A Delsarte–Yudin test of the axes through a cyclic code of length 16 and dimension 6 over GF(3) as a ground state of 1/(r² + 1) on ℝP³¹

N = 729 undirected axes in ℝ³² act as classical particles. Two at an angle θ have the distance r = sin θ. The energy E sums 1/(r² + 1) over all 265356 pairs, and E₀ is its minimum. The candidate is the axes through the sequences of length 16 over GF(3) that obey the linear recurrence with characteristic polynomial z⁶ + 2z⁵ + z⁴ + z³ + z + 1, with each symbol replaced by a vertex of an equilateral triangle centred at 0 and the whole vector normalized.

Bounds are rounded outwards (lower ones down, upper ones up). Unlike other decimals, differences from a bound (also as percentages) use its printed value.

Words that differ in w places have the inner product 1 − (3/32)w. The code is linear, and listing it gives each word's partners as 16 at w = 6, 320 at w = 9, 360 at w = 12, 32 at w = 15. For axes these inner products are squared.

With t = cos²θ, a pair has f(t) = 1/(2 − t). The zonal polynomials of ℝP³¹ are P₁ = (32t − 1)/31, P₂ = (408t² − 68t + 1)/341, P₃ = (3648t³ − 1368t² + 108t − 1)/2387, … Decimals are calculated from unrounded values, and then rounded.
t | partners n | f | P₁ | P₂ | P₃
1/64 | 360 | 64/127 | −1/62 | 19/174592 | 215/1396736
25/1024 | 320 | 1024/2023 | −7/992 | −1763/1441792 | 0.00036632
169/1024 | 32 | 1024/1879 | 137/992 | 0.0026112 | −0.0016918
49/256 | 16 | 256/463 | 41/248 | 24019/2793472 | −0.0020383
So E/N = ½ Σ n f = 184.84015. The candidate's structure factors S_k = 1 + Σ n P_k are S₁ = 0, S₂ = 0.86902, S₃ = 1.0859, so it's a 1-design. Any configuration's S_k are sums of squares, and for h = Σ c_k P_k,
2E/N = 729c₀ − h(1) + Σ n (f − h) + Σ_(k≥1) c_k S_k.
A bound needs h ≤ f and c₁, c₂, … ≥ 0.

Interpolating f at its own 1/64, 1/64, 25/1024, 25/1024, 169/1024, 169/1024, 49/256, 49/256 gives Newton coefficients 64/127, 4096/16129, 0.12854541, 0.065066981, 0.0354596, 0.019324444, 0.01068479, 0.0059077887, and h = 0.5081836 + 0.26463054 P₁ + 0.12800584 P₂ + 0.058026004 P₃ + 0.024778604 P₄ + 0.0098466447 P₅ + 0.0033407385 P₆ + 0.00070449903 P₇. It proves E₀/N ≥ 184.7341, and misses the candidate by (c₂S₂ + c₃S₃ + c₄S₄ + c₅S₅ + c₆S₆ + c₇S₇)/2 ≈ 0.106.

In an ideal 2-design, the 728 partners would have Σt = 697/32, Σt² = 1099/1088. Radau quadrature puts them at 0 and the root of 23698t − 1099, that is at 0, 0.0464, with weights 258.33, 469.67. Let h touch f nearby. The divided differences of f at 0, 1/15, 1/15 are
order 0: 1/2, 15/29, 15/29
order 1: 15/58, 225/841
order 2: 225/1682
Newton's products expand as
t = 1/32 + (31/32) P₁
t(t − 1/15) = 11/16320 + (31/320) P₁ + (341/408) P₂
So h = 0.50817206 + (28365/107648) P₁ + (25575/228752) P₂. The slack f − h = (225/1682)t(t − 1/15)²/(2 − t) is nonnegative on [0, 1). Hence E₀/N ≥ (729c₀ − h(1))/2 ≈ (729 × 0.50817206 − 743/841)/2, and
184.7869 ≤ E₀/N ≤ 184.8402.

These bounds differ by 0.0533, which is 38% of the 0.139 saved over random positions. Of the slack, 0.9% comes from t = 1/64, 0.9% from t = 25/1024, 3.5% from t = 169/1024, 3.3% from t = 49/256 and 91.4% from S₂.

Lower degrees give 184.764 (degree 1, contacts at 0.03).